Sharing the kinetic energy among the terms of the potential −0.25/√r + 4r⁴ + r⁶ in four dimensions

In the continuum in four dimensions, H = −∇² + V(r) (ħ = 1, mass ½), with V(r) = −0.25/√r + 4r⁴ + r⁶. Bound the lowest level E for ℓ = 0 and ℓ = 2 by splitting H into three one-term problems. Errors, in brackets, are relative to the kinetic energy.

Bounds are rounded outwards (lower ones down, upper ones up), and the scaled levels ε are rounded down. Errors come from the printed numbers.

Give each term a share x of T = −∇². The lowest level of a sum is at least the sum of the lowest levels, which by scaling are 0.25^(4/3) ε/x^(1/3) for −0.25/√r, 4^(1/3) x^(2/3) ε for 4r⁴ and x^(3/4) ε for r⁶. Each ε is the level for coefficients of unit size. It depends on λ, where the centrifugal term is (λ² − ¼)/r². Validated node counts bound ε from below. The best shares make ⟨T⟩ equal in the pieces' own ground states. Next, λ²/r² can have its own shares y, so that a piece's kinetic part is proportional to x(−d²/dr² − 1/(4r²)) + yλ²/r², and its own λ is λ√(y/x). The best y make the pieces agree on ⟨1/r²⟩ too. Moments are uncertified, as is a piece's slack, which is its energy in the true state minus its lowest level. Errors are measured from the middle of the true level's interval.

For ℓ = 0, λ = 1, and the true level has 9.01008 < E < 9.01009, ⟨T⟩ ≈ 6.44 and ⟨1/r²⟩ ≈ 2.93. With ε = −0.34284, 5.39422 and 6.29849, equal shares give −0.078 + 4.117 + 2.763, or E ≥ 6.80 (34%), and ⟨T⟩ ≈ 0.0779, 8.23 and 6.22. Shares 0.0122, 0.6978 and 0.29 give −0.2345 + 6.7365 + 2.4891, or E ≥ 8.991 (0.30%), with ⟨T⟩ ≈ 6.41, 6.44 and 6.44, and ⟨1/r²⟩ ≈ 3.95, 2.97 and 2.82. With both kinds of share:
term | x | y | own λ | ε | level | ⟨1/r²⟩ | share of slack
−0.25/√r | 0.0053 | 0.0197 | 1.9279 | −0.253546 | −0.22903 | 2.93 | 29%
4r⁴ | 0.6847 | 0.7123 | 1.0200 | 5.46046 | 6.73363 | 2.93 | 22%
r⁶ | 0.31 | 0.268 | 0.92979 | 6.01033 | 2.49701 | 2.94 | 49%
This sums to E ≥ 9.0016 (0.13%), so y removes 56% of the error. The radial function exp(−½(r/b)²) has ⟨H⟩ ≈ 2/b² − 0.229766/√b + 24b⁴ + 24b⁶. At b = 0.552 that is 6.564 − 0.309 + 2.228 + 0.679, so E ≤ 9.17 (2.5%). The radial function exp(−½(r/b)^2.5) has ⟨H⟩ ≈ 2.931698/b² − 0.248251/√b + 10.85137b⁴ + 6.71505b⁶. At b = 0.674 that is 6.45356 − 0.30239 + 2.23936 + 0.62952, so E ≤ 9.0201 (0.16%).

For ℓ = 2, λ = 3, and the true level has 22.36094 < E < 22.36095, ⟨T⟩ ≈ 15.7 and ⟨1/r²⟩ ≈ 1.23. With ε = −0.200595, 12.8431 and 16.0508, equal shares give −0.05 + 9.80 + 7.04, or E ≥ 16.7 (36%), and ⟨T⟩ ≈ 0.0456, 19.6 and 15.8. Shares 0.00417, 0.64983 and 0.346 give −0.1963 + 15.2952 + 7.2411, or E ≥ 22.340 (0.13%), with ⟨T⟩ ≈ 15.7, 15.7 and 15.7, and ⟨1/r²⟩ ≈ 1.45, 1.25 and 1.21. With both kinds of share:
term | x | y | own λ | ε | level | ⟨1/r²⟩
−0.25/√r | 0.0013 | 0.00525 | 6.0288 | −0.133708 | −0.19294 | 1.24
4r⁴ | 0.6187 | 0.66375 | 3.1073 | 13.283 | 15.30980 | 1.23
r⁶ | 0.38 | 0.331 | 2.7999 | 14.9525 | 7.23688 | 1.23
This sums to E ≥ 22.3537 (0.046%), so y removes 65% of the error. The radial function r² exp(−½(r/b)^2.5) has ⟨H⟩ ≈ 6.53378/b² − 0.206274/√b + 29.4358b⁴ + 25.3939b⁶. At b = 0.645 that is 15.7053 − 0.2568 + 5.0947 + 1.8285, so E ≤ 22.372 (0.070%).